Which occupied and virtual blocks of T1 and T2 matter: 8 electrons in 7 orbitals of the molecule C=COSOC

The molecule C₃H₆O₂S (SMILES C=COSOC, with its heavy atoms numbered from the left). Bond lengths in Å: C1–C2 1.32; C1–H8, C2–H9 1.08. We keep 8 electrons in 7 localized RHF/6-31G orbitals, and freeze the other 48. Filled in the mean field: 1 = sp(O3), 2 = σ(C2–H9), 3 = σ(C1–H8), 4 = π(C1–C2). Empty: 5 = π*(C1–C2), 6 = σ*(C2–H9), 7 = σ*(C1–H8).

H = Σ h_pq E_pq + ½ Σ (pq|rs)(E_pq E_rs − δ_qr E_ps), where E_pq = a_p†a_q + b_p†b_q, and a and b annihilate up and down electrons. Our bounds are for this finite model, defined by these rounded integrals, with h_pq = h_qp, (pq|rs) = (qp|rs) = (rs|pq) and all others zero. Repulsion integrals under 4 were replaced by their mean field. All energies are in millihartree.
h11 = −3097, h22 = −3152, h33 = −2925, h44 = −2797, h55 = −2624, h66 = −2228, h77 = −2006, h12 = −45, h13 = −6, h14 = −3, h15 = −7, h16 = 6, h17 = −10, h23 = 63, h26 = −290, h27 = −14, h36 = 8, h37 = −233, h45 = 132, h56 = −2, h67 = 41
(11|11) = 903, (11|22) = 283, (11|33) = 183, (11|44) = 240, (11|55) = 281, (11|66) = 280, (11|77) = 180, (22|22) = 699, (22|33) = 224, (22|44) = 371, (22|55) = 407, (22|66) = 649, (22|77) = 227, (33|33) = 688, (33|44) = 380, (33|55) = 387, (33|66) = 227, (33|77) = 644, (44|44) = 457, (44|55) = 464, (44|66) = 365, (44|77) = 375, (55|55) = 495, (55|66) = 402, (55|77) = 383, (66|66) = 652, (66|77) = 229, (77|77) = 653
(15|15) = 6, (24|24) = 19, (25|25) = 28, (26|26) = 160, (34|34) = 20, (35|35) = 23, (37|37) = 158, (45|45) = 138, (46|46) = 12, (47|47) = 13, (56|56) = 20, (57|57) = 16
(11|12) = 12, (11|13) = 7, (11|15) = 7, (11|16) = −32, (11|17) = 10, (11|26) = 34, (11|27) = 6, (11|36) = −4, (11|37) = 11, (11|45) = −58, (22|12) = −15, (22|16) = 7, (22|26) = 12, (22|27) = 30, (22|36) = −18, (22|37) = 36, (22|45) = −118, (22|67) = 4, (33|16) = 4, (33|23) = −4, (33|26) = 36, (33|27) = −18, (33|36) = 30, (33|45) = 110, (44|16) = 4, (44|23) = −10, (44|26) = 76, (44|37) = 76, (44|67) = 9, (55|23) = −8, (55|26) = 92, (55|37) = 83, (55|45) = −16, (55|67) = 11, (66|12) = −14, (66|16) = 10, (66|26) = −7, (66|27) = 27, (66|36) = −19, (66|37) = 36, (66|45) = −113, (77|16) = 4, (77|17) = −4, (77|26) = 36, (77|27) = −18, (77|36) = 27, (77|37) = −16, (77|45) = 106
(12|26) = 4, (16|26) = −7, (23|26) = −7, (23|37) = −7, (24|25) = −22, (24|46) = 13, (24|56) = −17, (25|35) = −4, (25|46) = −16, (25|56) = 21, (26|37) = 8, (26|45) = −40, (26|67) = 12, (27|45) = −12, (34|35) = 21, (34|47) = 14, (34|57) = 16, (35|47) = 15, (35|57) = 17, (36|45) = 12, (37|45) = 35, (37|67) = 12, (46|56) = −15, (47|57) = 14

We want the energy E of the lowest singlet to within 0.5, using only some blocks of the three-index conditions. A block takes each factor from one class of the mean field's orbitals: occupied (o), {1,2,3,4}; virtual (v), {5,6,7}. The variational 2-RDM (two-electron reduced density matrix) lower bound, or bootstrap, is a semidefinite program. Its unknowns are the one- and two-body moments (expectation values), and it minimizes ⟨H⟩ under conditions that the true state meets. The moments that it finds, the minimizer, need not be those of any state. They can be taken real, and averaged over spin rotations. We start with the sum rules ⟨N⟩ = 8, ⟨E_pq N⟩ = 8⟨E_pq⟩ and ⟨S²⟩ = 0, and with ⟨O†O⟩ ≥ 0 for every O that removes two electrons (the P condition), adds two (Q) or moves one (G). At each step we try further conditions, shortlist them, and from that list keep the cheapest that meets the target, or else the cheapest that gains at least two thirds as much as the best. A new block can be a matrix of its own, or share one with other blocks, which adds the entries between them. If it joins the last matrix that we kept, we count only the rise in cost.

For orbital 1, say, α1 = a1†a1, β1 = b1†b1, α1′ = 1 − α1, n1 = E11, m1 = 2 − n1, S1 is its spin, and z1 and d1 project on zero and double occupation. A configuration lists the number of electrons in each orbital. The upper bound comes from a truncated configuration-interaction (CI) trial state, here multireference CISD (up to two electrons moved from 2222000 or 2220200), at −14609.72. Its main configurations, with their weights rounded down, are 2222000 94.6%, 2220200 3.4%, 2022020 0.72%, 2202002 0.70%, 2121110 0.21%, 2211101 0.17%. We build several such states with the help of full CI, which is affordable here, and pick one with a small error. Full CI also guides the search, by showing how much is left to gain. Numbers are computed in floating point unless they are called proved. Proved bounds are rounded outwards. Unproved energies and gains can be off by 1 in their last digit, as we round them so that they add up. Working uses the printed numbers, an expectation value given without working uses the unrounded moments, and a 0 may be a small number rounded.

Step 1. P, Q and G give −14615.39, which leaves a gap of 5.67. We show a few of the moments, rounded, in units of 10⁻⁴. We mostly pick ones that differ a lot from the trial state's, or that a test below depends on.
moment | meaning | trial state | minimizer
z2 | σ(C2–H9) empty | 78 | 100
m2m3 | holes in σ(C2–H9) times holes in σ(C1–H8) | 1 | 199
m2m4 | holes in σ(C2–H9) times holes in π(C1–C2) | 35 | 130
m3n6 | holes in σ(C1–H8) times electrons in σ*(C2–H9) | 2 | 186
E62² | a pair from σ(C2–H9) to σ*(C2–H9) | −1724 | −1890
E73² | a pair from σ(C1–H8) to σ*(C1–H8) | −1694 | −1851
E42E65 | electrons from σ(C2–H9) to π(C1–C2) and from π*(C1–C2) to σ*(C2–H9) | 242 | 335
Against the trial state, the minimizer changes the terms of H that move no electrons by +7.0. Among the others, it saves most on moving a pair from σ(C2–H9) to σ*(C2–H9) (−2.7), then a pair from σ(C1–H8) to σ*(C1–H8) (−2.5), then two electrons from σ(C2–H9) and π(C1–C2) to π*(C1–C2) and σ*(C1–H8) (−1.4).
With K = n5 + n6 + n7 electrons excited, ⟨K(K − 1)⟩/⟨K⟩ would be 1 for double excitations alone. It is 1.04 in the trial state and 1.69 in the minimizer, whose excitations come in larger bunches.

To find the numbered tests, we scan thousands of simple three-index inequalities at the minimizer, and pick a few that it breaks, favouring short ones with a large estimated gain.

Erdahl's T2 condition is ⟨O†O + OO†⟩ ≥ 0 for any sum O of products of a creator followed by two annihilators. The three-body terms cancel.
(1) This tests the amplitude for moving two electrons from σ(C2–H9) and π*(C1–C2) to π(C1–C2) and σ*(C2–H9) with the T2 operators u = E42a6, v = E46a2 and w = E56a6, writing (u,v) for ⟨u†v + vu†⟩.
(u,u) = ⟨m2 − ½ m2m4 − ½ m2n6 + ½ m4n6 − 2 S2·S4⟩ = 207 − ½(130) − ½(406) + ½(115) − 2(−11) = 18.5
(v,v) = ⟨m2 − ½ m2m4 − ½ m2n6 + ½ m4n6 − 2 S4·S6⟩ = 207 − ½(130) − ½(406) + ½(115) − 2(7) = −17.5, which is already impossible
(w,w) = ⟨½ n5 + d6 − ½ n5n6⟩ = ½(790) + 100 − ½(131) = 429.5
(u,v) = ⟨−½ m2 + ¼ m2m4 + ¼ m2n6 − ¼ m4n6 + S2·S4 − S2·S6 + S4·S6⟩ = −½(207) + ¼(130) + ¼(406) − ¼(115) + (−11) − (−3) + 7 = 0.75
(u,w) = ⟨½ E42E65⟩ = ½(335) = 167.5
(v,w) = ⟨−½ E42E65 − ½ E62E45⟩ = −½(335) − ½(−172) = −81.5
For O = 2u − v − w, (O,O) = 4(18.5) + (−17.5) + 429.5 − 4(0.75) − 4(167.5) + 2(−81.5) = −350, which is impossible. The trial state gives 126.

(2) This tests the amplitude for moving two electrons from σ(C2–H9) and π*(C1–C2) to π(C1–C2) and σ*(C2–H9) with the T2 operators u = b2†a2a6, v = b2†a4a5 and w = b4†a2a5.
(u,u) = ⟨α2β2′α6 + α2′β2α6′⟩ = ⟨½ m2 − z2 + ⅔ S2·S6⟩ = ½(207) − 100 + ⅔(−3) = 1.5
(v,v) = ⟨β2′α4α5 + β2α4′α5′⟩ = ⟨½ m4 − ¼ m2m4 + ¼ m2n5 − ¼ m4n5 + ⅓ S2·S4 + ⅓ S2·S5 + ⅓ S4·S5⟩ = ½(788) − ¼(130) + ¼(146) − ¼(1543) + ⅓(−11) + ⅓(9) + ⅓(−22) = 4.25
(w,w) = ⟨α2β4′α5 + α2′β4α5′⟩ = ⟨½ m2 − ¼ m2m4 − ¼ m2n5 + ¼ m4n5 + ⅓ S2·S4 + ⅓ S2·S5 + ⅓ S4·S5⟩ = ½(207) − ¼(130) − ¼(146) + ¼(1543) + ⅓(−11) + ⅓(9) + ⅓(−22) ≈ 412
(u,v) = ⟨a2†a6†a5a4⟩ = ⟨⅙ E24E65 − ⅙ E64E25⟩ = ⅙(9) − ⅙(10) ≈ −0.2
(u,w) = ⟨−a6†b4†b2a5⟩ = ⟨−⅓ E42E65 − ⅙ E62E45⟩ = −⅓(335) − ⅙(−172) = −83
(v,w) = ⟨−a4†b4†b2a2⟩ = ⟨−½ E42²⟩ = −½(67) = −33.5
For O = 5u + 2v + w, (O,O) = 25(1.5) + 4(4.25) + 412 + 20(−0.2) + 10(−83) + 4(−33.5) = −501.5, which is impossible. The trial state gives 84.

T1 is like T2, but for products of three annihilators.
A condition's cost is its number of Lagrange multipliers: one for an equation or inequality, and r(r + 1)/2 for each spin block with r rows, which makes 3724 for P, Q and G. Its least eigenvalue is that of its matrix at the current minimizer, in the moments' units, with a row for each distinct product of operators. Its gain is the rise in the bound when we add it and solve again.
condition | cost | least eigenvalue | gain
T1 on ooo | 220 | 9507 | 0.00
T1 on oov | 1347 | −40 | 3.51
T1 on ovv | 744 | −42 | 2.61
T1 on vvv | 37 | 9505 | 0.00
T2 on o†oo | 2380 | −14 | 0.18
T2 on o†ov | 5832 | −39 | 3.16
T2 on o†vv | 744 | 9485 | 0.00
T2 on v†oo | 1347 | 9483 | 0.00
T2 on v†ov | 3294 | −40 | 2.72
T2 on v†vv | 423 | −9.0 | 0.06
We keep T1 on ovv, and the gap falls to 3.06.

Step 2.
moment | meaning | trial state | minimizer
m2m3 | holes in σ(C2–H9) times holes in σ(C1–H8) | 1 | 232
m2n6 | holes in σ(C2–H9) times electrons in σ*(C2–H9) | 327 | 361
m2n7 | holes in σ(C2–H9) times electrons in σ*(C1–H8) | 2 | 209
n5n6 | electrons in π*(C1–C2) times electrons in σ*(C2–H9) | 35 | 121
E52² | a pair from σ(C2–H9) to π*(C1–C2) | −273 | −667
⟨K(K − 1)⟩/⟨K⟩ is 1.63, against 1.04 in the trial state.

(3) This tests the amplitude for moving a pair from σ(C2–H9) to π*(C1–C2) with the T2 operators u = b5†a2a6, v = b6†a4a6 and w = b2†a5a6.
(u,u) = ⟨α2β5′α6 + α2′β5α6′⟩ = ⟨½ n6 + ¼ m2n5 − ¼ m2n6 − ¼ n5n6 + ⅓ S2·S5 + ⅓ S2·S6 + ⅓ S5·S6⟩ = 2
(v,v) = ⟨α4α6β6′ + α4′α6′β6⟩ = ⟨½ n6 − d6 + ⅔ S4·S6⟩ = 15
(w,w) = ⟨β2′α5α6 + β2α5′α6′⟩ = ⟨1 − ½ m2 − ½ n5 − ½ n6 + ¼ m2n5 + ¼ m2n6 + ¼ n5n6 + ⅓ S2·S5 + ⅓ S2·S6 + ⅓ S5·S6⟩ = 9547
(u,v) = ⟨−a2†b6†b5a4⟩ = ⟨−⅓ E24E65 − ⅙ E64E25⟩ = −4
(u,w) = ⟨−a5†b5†b2a2⟩ = ⟨−½ E52²⟩ = 333
(v,w) = ⟨−a5†b6†b2a4⟩ = ⟨−⅙ E52E64 − ⅓ E62E54⟩ = −294
For O = 20u − 8v − w, (O,O) = 400(2) + 64(15) + 9547 − 320(−4) − 40(333) + 16(−294) = −5437, which is impossible. The trial state gives 3825.

(4) This tests the amplitude for moving a pair from σ(C2–H9) to π(C1–C2) with the T1 operators u = a2b2a6, v = b2a4a5 and w = a4b4a6.
(u,u) = ⟨α2β2α6 + α2′β2′α6′⟩ = ⟨½ n6 + z2 − ½ m2n6⟩ = ½(188) + 92 − ½(361) = 5.5
(v,v) = ⟨β2α4α5 + β2′α4′α5′⟩ = ⟨½ n5 + ¼ m2m4 − ¼ m2n5 − ¼ m4n5 − ⅓ S2·S4 − ⅓ S2·S5 + ⅓ S4·S5⟩ = ½(811) + ¼(89) − ¼(143) − ¼(1529) − ⅓(−12) − ⅓(1) + ⅓(−5) = 11.75
(w,w) = ⟨α4β4α6 + α4′β4′α6′⟩ = ⟨½ n6 + z4 − ½ m4n6⟩ = ½(188) + 374 − ½(85) = 425.5
(u,v) = ⟨−a2†a6†a5a4⟩ = ⟨−⅙ E24E65 + ⅙ E64E25⟩ = −⅙(14) + ⅙(−4) = −3
(u,w) = ⟨a4†b4†b2a2⟩ = ⟨½ E42²⟩ = ½(118) = 59
(v,w) = ⟨−a6†b4†b2a5⟩ = ⟨−⅓ E42E65 − ⅙ E62E45⟩ = −⅓(290) − ⅙(−176) ≈ −67
For O = 4u − 3v − w, (O,O) = 16(5.5) + 9(11.75) + 425.5 − 24(−3) − 8(59) + 6(−67) ≈ −183, which is impossible. The trial state gives 108.

From here on we list a block on its own only if its least eigenvalue is negative, and among the six lowest for single blocks. We try only a few shared matrices: up to five that add a block to the last matrix that we kept and, from step 3, up to two that pair new blocks of the other type, T1 or T2. Where there are more to choose from, we compare their least eigenvalues, and favour low ones. We solve with 12 conditions, and list 8.
condition | cost | least eigenvalue | gain
T1 on oov | 1347 | −16 | 1.06
T2 on o†oo | 2380 | −1.1 | 0.02
T2 on o†ov | 5832 | −22 | 0.99
T2 on v†ov | 3294 | −10 | 0.46
T2 on v†vv | 423 | −2.4 | 0.03
T1 on ovv and ooo in one matrix | 988 | −25 | 1.48
T1 on ovv and oov in one matrix | 3291 | −23 | 1.64
T1 on ovv and vvv in one matrix | 337 | −1.4 | 0.03
We keep T1 on ovv and ooo in one matrix, and the gap falls to 1.58.

Step 3.
moment | meaning | trial state | minimizer
m2m3 | holes in σ(C2–H9) times holes in σ(C1–H8) | 1 | 187
m2n7 | holes in σ(C2–H9) times electrons in σ*(C1–H8) | 2 | 169
E73² | a pair from σ(C1–H8) to σ*(C1–H8) | −1694 | −1750
E52E24 | electrons from σ(C2–H9) to π*(C1–C2) and from π(C1–C2) to σ(C2–H9) | 4 | 35
E53E34 | electrons from σ(C1–H8) to π*(C1–C2) and from π(C1–C2) to σ(C1–H8) | −1 | −31
⟨K(K − 1)⟩/⟨K⟩ is 1.44, against 1.04 in the trial state.

(5) This tests the amplitude for moving two electrons from σ(C1–H8) and π*(C1–C2) to π(C1–C2) and σ*(C1–H8) with the T1 operators u = a3b4a7, v = b3a5a7 and w = a3b3a5.
(u,u) = ⟨α3β4α7 + α3′β4′α7′⟩ = ⟨½ n7 + ¼ m3m4 − ¼ m3n7 − ¼ m4n7 − ⅓ S3·S4 + ⅓ S3·S7 − ⅓ S4·S7⟩ = ½(178) + ¼(56) − ¼(337) − ¼(53) − ⅓(−12) + ⅓(−3) − ⅓(3) = 7.5
(v,v) = ⟨β3α5α7 + β3′α5′α7′⟩ = ⟨½ m3 − ¼ m3n5 − ¼ m3n7 + ¼ n5n7 − ⅓ S3·S5 − ⅓ S3·S7 + ⅓ S5·S7⟩ = ½(191) − ¼(92) − ¼(337) + ¼(75) − ⅓(2) − ⅓(−3) + ⅓(−15) ≈ 2.3
(w,w) = ⟨α3β3α5 + α3′β3′α5′⟩ = ⟨½ n5 + z3 − ½ m3n5⟩ = ½(778) + 80 − ½(92) = 423
(u,v) = ⟨−a5†b3†b4a3⟩ = ⟨⅙ E54m3 − ⅓ E53E34⟩ = ⅙(−6) − ⅓(−31) ≈ 9.3
(u,w) = ⟨a7†b4†b3a5⟩ = ⟨⅓ E43E75 + ⅙ E73E45⟩ = ⅓(−250) + ⅙(149) = −58.5
(v,w) = ⟨−a7†a3β3′ + a7†a3α5⟩ = ⟨−½ E73m3 + ⅙ E73n5 − ⅙ E53E75⟩ = −½(−2) + ⅙(−11) − ⅙(4) = −1.5
For O = 7u − 6v + w, (O,O) = 49(7.5) + 36(2.3) + 423 − 84(9.3) + 14(−58.5) − 12(−1.5) ≈ −709, which is impossible. The trial state gives 156.

(6) This tests the amplitude for moving two electrons from σ(C2–H9) and π*(C1–C2) to π(C1–C2) and σ*(C2–H9) with the T2 operators u = E42a6, v = E52a6 and w = E56a6.
(u,u) = ⟨m2 − ½ m2m4 − ½ m2n6 + ½ m4n6 − 2 S2·S4⟩ = 205 − ½(61) − ½(353) + ½(54) − 2(−17) = 59
(v,v) = ⟨n6 + ½ m2n5 − ½ m2n6 − ½ n5n6 − 2 S2·S5⟩ = 189 + ½(97) − ½(353) − ½(74) − 2(3) = 18
(w,w) = ⟨½ n5 + d6 − ½ n5n6⟩ = ½(778) + 81 − ½(74) = 433
(u,v) = ⟨−½ E54n6 + E52E24⟩ = −½(0) + 35 = 35
(u,w) = ⟨½ E42E65⟩ = ½(275) = 137.5
(v,w) = ⟨½ E62n6 + ½ E52E65⟩ = ½(12) + ½(4) = 8
For O = 3u − 3v − w, (O,O) = 9(59) + 9(18) + 433 − 18(35) − 6(137.5) + 6(8) = −281, which is impossible. The trial state gives 215.

We solve with 12 conditions, and list 9.
condition | cost | least eigenvalue | gain
T1 on oov | 1347 | −3.5 | 0.07
T2 on o†oo | 2380 | −0.10 | 0.00
T2 on o†ov | 5832 | −4.1 | 0.06
T2 on v†ov | 3294 | −5.0 | 0.11
T2 on v†vv | 423 | −0.10 | 0.00
T1 on ovv, ooo and oov in one matrix | 4323 | −18 | 0.64
T1 on ovv, ooo and vvv in one matrix | 501 | −1.5 | 0.04
T2 on o†vv and v†ov in one matrix | 7062 | −28 | 0.32
T2 on o†ov and v†oo in one matrix | 12651 | −28 | 0.25
The last addition has cut the gain of T1 on oov from 1.06 to 0.07. We keep T1 on ovv, ooo and oov in one matrix, and the gap falls to 0.94.

Step 4.
moment | meaning | trial state | minimizer
m2m3 | holes in σ(C2–H9) times holes in σ(C1–H8) | 1 | 155
m2n7 | holes in σ(C2–H9) times electrons in σ*(C1–H8) | 2 | 151
m3n6 | holes in σ(C1–H8) times electrons in σ*(C2–H9) | 2 | 149
E62² | a pair from σ(C2–H9) to σ*(C2–H9) | −1724 | −1770
E73² | a pair from σ(C1–H8) to σ*(C1–H8) | −1694 | −1744
Against the trial state, the minimizer changes the terms of H that move no electrons by +2.23. Among the others, it saves most on moving a pair from σ(C1–H8) to σ*(C1–H8) (−0.80), then a pair from σ(C2–H9) to σ*(C2–H9) (−0.75), then two electrons from σ(C2–H9) and π(C1–C2) to π*(C1–C2) and σ*(C2–H9) (−0.42).
⟨K(K − 1)⟩/⟨K⟩ is 1.36, against 1.04 in the trial state.

We solve with 10 conditions, and list 5.
condition | cost | least eigenvalue | gain
T2 on o†ov | 5832 | −0.67 | 0.00
T2 on v†ov | 3294 | −0.95 | 0.01
T1 on ovv, ooo, oov and vvv in one matrix | 903 | −2.3 | 0.10
T2 on o†vv and v†ov in one matrix | 7062 | −25 | 0.11
T2 on o†ov and v†oo in one matrix | 12651 | −23 | 0.14
We keep T1 on ovv, ooo, oov and vvv in one matrix, and the gap falls to 0.84.

Step 5.
moment | meaning | trial state | minimizer
m2m3 | holes in σ(C2–H9) times holes in σ(C1–H8) | 1 | 150
m2n7 | holes in σ(C2–H9) times electrons in σ*(C1–H8) | 2 | 150
m3n6 | holes in σ(C1–H8) times electrons in σ*(C2–H9) | 2 | 148
E62² | a pair from σ(C2–H9) to σ*(C2–H9) | −1724 | −1768
E73² | a pair from σ(C1–H8) to σ*(C1–H8) | −1694 | −1741
⟨K(K − 1)⟩/⟨K⟩ is 1.35, against 1.04 in the trial state.

We solve with 8 conditions, and list 5.
condition | cost | least eigenvalue | gain
T2 on o†oo | 2380 | −0.01 | 0.00
T2 on o†ov | 5832 | −0.63 | 0.00
T2 on v†ov | 3294 | −1.0 | 0.00
T2 on o†vv and v†ov in one matrix | 7062 | −25 | 0.07
T2 on o†ov and v†oo in one matrix | 12651 | −20 | 0.10
We keep T2 on o†vv and v†ov in one matrix, and the gap falls to 0.77.

Step 6.
moment | meaning | trial state | minimizer
m2m3 | holes in σ(C2–H9) times holes in σ(C1–H8) | 1 | 41
m2n7 | holes in σ(C2–H9) times electrons in σ*(C1–H8) | 2 | 40
m3n6 | holes in σ(C1–H8) times electrons in σ*(C2–H9) | 2 | 38
E62² | a pair from σ(C2–H9) to σ*(C2–H9) | −1724 | −1766
E73² | a pair from σ(C1–H8) to σ*(C1–H8) | −1694 | −1737

We solve with 8 conditions, and list 6.
condition | cost | least eigenvalue | gain
T2 on o†oo | 2380 | −0.01 | 0.00
T2 on o†ov | 5832 | −0.01 | 0.00
T2 on o†vv, v†ov and o†oo in one matrix | 10444 | −2.7 | 0.09
T2 on o†vv, v†ov and o†ov in one matrix | 18504 | −2.9 | 0.08
T2 on o†vv, v†ov and v†oo in one matrix | 7395 | −1.8 | 0.04
T2 on o†vv, v†ov and v†vv in one matrix | 3771 | −1.3 | 0.03
We keep T2 on o†vv, v†ov and o†oo in one matrix, and the gap falls to 0.68.

Step 7.
moment | meaning | trial state | minimizer
m2m3 | holes in σ(C2–H9) times holes in σ(C1–H8) | 1 | 12
m2n7 | holes in σ(C2–H9) times electrons in σ*(C1–H8) | 2 | 13
m3n6 | holes in σ(C1–H8) times electrons in σ*(C2–H9) | 2 | 13
E62² | a pair from σ(C2–H9) to σ*(C2–H9) | −1724 | −1762
E73² | a pair from σ(C1–H8) to σ*(C1–H8) | −1694 | −1732
Against the trial state, the minimizer changes the terms of H that move no electrons by +1.78. Among the others, it saves most on moving a pair from σ(C2–H9) to σ*(C2–H9) (−0.62), then a pair from σ(C1–H8) to σ*(C1–H8) (−0.60), then two electrons from σ(C2–H9) and π(C1–C2) to π*(C1–C2) and σ*(C2–H9) (−0.34).

We solve with 6 conditions, and list 3.
condition | cost | least eigenvalue | gain
T2 on o†vv, v†ov, o†oo and o†ov in one matrix | 25800 | −4.1 | 0.19
T2 on o†vv, v†ov, o†oo and v†oo in one matrix | 10899 | −3.2 | 0.07
T2 on o†vv, v†ov, o†oo and v†vv in one matrix | 5715 | −2.6 | 0.11
We keep T2 on o†vv, v†ov, o†oo and o†ov in one matrix, and the gap falls to 0.49.

T2′ extends T2 by letting each of its two squares add its own single annihilators, on any of the same orbitals, to O.
These seven additions cost 50264, and meet the target. Leaving out each matrix in turn would lose 0.09 and 0.35. For comparison, P, Q and G would leave 0.84 with all of T1 at a cost of 6958, or 0.38 with all of T2′ at a cost of 74781.

For the conditions that we kept, the Lagrange multipliers write H as a constant plus terms with nonnegative expectation values (a sum-of-squares certificate, too long to print). Rounding them and the trial state, checking in exact arithmetic and rounding the result outwards proves −14610.21 ≤ E ≤ −14609.71.
Evaluating the certificate in the trial state shows where the remaining gap is, rounded so as to add up: 0.05 in P, 0.02 in Q, 0.15 in G, 0.07 in T1 on ovv, ooo, oov and vvv in one matrix and 0.20 in T2 on o†vv, v†ov, o†oo and o†ov in one matrix. Full CI gives −14610.05, so 0.33 of the gap is the trial state's own error.